A moment bootstrap for the Kondo–Heisenberg model on the comb at n = 1/2

Spin-½ electrons move on an infinite one-dimensional lattice with sites A and B in each cell. Each site i also has a localized spin ½, labelled i′. Each cell's bonds, with the far end's cell offset in brackets, are of two types:
  α (backbone): A–A(1), with t = 1, J′ = 0.5
  β (teeth): A–B, with t = 2, J′ = 2
Coordination numbers are 3 for A, and 1 for B.

  H = Σ_bonds [−t T_ij + J′ S_i′·S_j′] + Σ_sites J_K S_i·S_i′,

with T_ij = Σ_σ (c†_iσ c_jσ + h.c.), n_i = n_i↑ + n_i↓ and S_i the spin at i. Here J_K = 1. There are n = 1/2 electrons per site, or 1 per cell, and e is the ground-state energy per site. Which families of operators raise the lower bound on e most?

Bounds on e are rounded outwards (lower ones down, upper ones up). Gaps and percentages come from the rounded bounds.

For any operators O_a, the matrix ⟨O_a† O_b⟩ is positive semidefinite. The expectation values (moments) of a ground state averaged over the symmetries of H obey this. So the least energy of all symmetric moments that do, and that have the given density, is a lower bound, which a sum of squares certifies. Sites are named by position, so B1 is site B of cell 1. The equations of motion
  [c↑(A1), H] = −[c↑(A0) + c↑(A2)] − 2 c↑(B1) + 0.5(S(A1′)·σ c(A1))↑,
  [c↑(B0), H] = −2 c↑(A0) + 0.5(S(B0′)·σ c(B0))↑
suggest which O to try, with σ the Pauli matrices.

Positive density matrices on single bonds, kept throughout, give e ≥ −2.5666. At that optimum the amplitudes g = ⟨c†_i↑ c_j↑⟩ around the unprimed orbital of site A have Σg² = 2 × 0.3594² + 0.2227² ≈ 0.308, above Pauli's limit ⟨n↑⟩(1 − ⟨n↑⟩) = 0.361 × 0.639 ≈ 0.231. Operators are taken from windows: those of radius 0 to 4, counted in bonds, around the site B0 hold 1, 2, 4, 8 and 12 sites. Taking as O every c_i and c†_i in the largest window gives −2.3601. That optimum has Σg² = 2 × 0.228² + 0.232² ≈ 0.158. The orbital is empty, spin up, spin down or doubly occupied with probabilities 0.397, 0.2775, 0.2775 and 0.048, for which Cauchy–Schwarz allows 0.2775(√0.397 + √0.048)² ≈ 0.200. Adding b_iσ = (2n_i,−σ − 1)c_iσ and S_i′ c_i gives −2.3423. With windows of radius 0, 1, 2, 3 and 4 this bound is −2.5666, −2.5666, −2.4694, −2.3601 and −2.3423.

Upper bounds come from trial states. Uncorrelated sites, filled at random so as to minimize just the on-site terms, have energy −0.375. A Fermi sea among frozen local spins (hardly any net spin) gives e ≤ −1.6964. Matrix-product states of bond dimension 16, 40 and 100 give e ≤ −2.1276, −2.1438 and −2.1480. A gap is the distance from a lower bound to −2.1480, relative to the energy −0.375 + 2.1480 = 1.7730 gained over the uncorrelated sites.

Each round now tries every remaining family and keeps the best. One-site operators fill the window of radius 3, and the others that of radius 2, which has 3 bonds. Here a pair i, j is a bond; a triple i, j, k is any three connected sites; l is two bonds from i; ñ_i = n_i − 1. Adjoints and all spin components are included, and an index may be primed. A ground state also has ⟨[H, O]⟩ = 0, which is tried for number-conserving O of low degree whose equation needs no new moments. Each entry is the rise of the rounded lower bound, in percent of the distance 0.1943 from −2.3423 to the upper bound, and 0 stands for anything under 0.05.
family | new moments at first | round 1 | round 2 | round 3 | round 4
{n_i, n_i², S_i S_i′, S_i, c†_i c_j} | 148 | 0.2 | 5.7 | kept | kept
{c_i c_i, c_i c_j} | 19 | 0 | 0 | 0 | 0.1
ñ_i c_j | 74 | 0.1 | 0.1 | 0.1 | 0.1
S_i c_j | 211 | 6.5 | 0.9 | 0.3 | kept
c†_i c_j c_j | 73 | 0.1 | 0.1 | 0.1 | 0.1
S_i S_j | 33 | 84.7 | kept | kept | kept
{c†_i b_j, b†_i b_j} | 26 | 0 | 0 | 0.1 | 0.1
S_i b_j | 211 | 0.3 | 0.4 | 0.1 | 0.1
c†_i c_j c_k | 356 | 0 | 0 | 0 | 0.1
c_i c_l | 8 | 0 | 0 | 0 | 0
ñ_i c_l | 102 | 0 | 0 | 0 | 0
⟨[H, O]⟩ = 0 | 0 | 0.4 | 0.6 | 0.2 | 0.4
Once S_i S_j is in, the gain from {n_i, n_i², S_i S_i′, S_i, c†_i c_j} grows from 0.2% to 5.7%. Most of what S_i c_j offered in round 1 is also supplied by S_i S_j.

In the ladder each row adds to those above it. The last columns are some uncertified means at one optimum. Sums and limits use their unrounded values.
added | moments | largest matrix | seconds for this solve alone | lower bound | gap | S_i·S_i′ on A | S_i·S_i′ on B | T_ij on α | S_i′·S_j′ on α | T_ij on β | Σg² | its Cauchy–Schwarz limit
bonds only | 88 | 10 | <0.1 | −2.5666 | 24% | −0.028 | −0.018 | 1.438 | −0.747 | 0.891 | 0.308 | 0.227
c_i | 102 | 12 | <0.1 | −2.3601 | 12% | −0.073 | −0.035 | 0.913 | −0.739 | 0.929 | 0.158 | 0.200
{b_i, S_i′ c_i} | 201 | 36 | <0.1 | −2.3423 | 11% | −0.031 | −0.024 | 0.885 | −0.746 | 0.939 | 0.153 | 0.220
S_i S_j | 234 | 36 | 0.1 | −2.1777 | 1.7% | −0.040 | −0.055 | 0.882 | −0.119 | 0.930 | 0.151 | 0.218
{n_i, n_i², S_i S_i′, S_i, c†_i c_j} | 533 | 43 | 0.3 | −2.1666 | 1.0% | −0.040 | −0.036 | 0.886 | −0.070 | 0.935 | 0.153 | 0.219
S_i c_j | 711 | 48 | 0.5 | −2.1660 | 1.0% | −0.039 | −0.036 | 0.885 | −0.069 | 0.936 | 0.153 | 0.219
⟨[H, O]⟩ = 0 | 711 | 48 | 0.4 | −2.1652 | 0.97% | −0.036 | −0.035 | 0.888 | −0.066 | 0.935 | 0.153 | 0.219
all the others at once | 1653 | 96 | 4 | −2.1648 | 0.95% | −0.036 | −0.035 | 0.888 | −0.065 | 0.935 | 0.153 | 0.219
A spin with three neighbours has Σ_j S_i·S_j ≥ −1.25. In the row 'c_i', the unprimed orbital of site A holds a spin with probability 0.555, which allows −0.694, yet the sum is −0.853. The later rows respect this to 0.01 on that orbital.

From the bound −2.1652 after round 4, leaving out S_i S_j costs 0.1525; c_i costs 0.0971; {n_i, n_i², S_i S_i′, S_i, c†_i c_j} costs 0.0101; {b_i, S_i′ c_i} costs 0.0045; S_i c_j costs 0.0010; ⟨[H, O]⟩ = 0 costs 0.0008.

The gap 0.0168 of the best bound splits among the terms of H by the difference of their uncertified means:
term | coefficient per site | mean in the bound | in the best trial state | part of the gap
S_i·S_i′ on A | 0.5 | −0.0355 | −0.0345 | 0.0005
S_i·S_i′ on B | 0.5 | −0.0346 | −0.0277 | 0.0035
T_ij on α bonds | −0.5 | 0.8878 | 0.8575 | 0.0152
S_i′·S_j′ on α bonds | 0.25 | −0.0654 | −0.0494 | 0.0040
T_ij on β bonds | −1 | 0.9353 | 0.9371 | −0.0018
S_i′·S_j′ on β bonds | 1 | −0.7342 | −0.7388 | −0.0046

Result: −2.1648 ≤ e ≤ −2.1480, a gap of 0.95%. The best mean-field energy found, −1.6964, is too high by 0.4516 to 0.4684.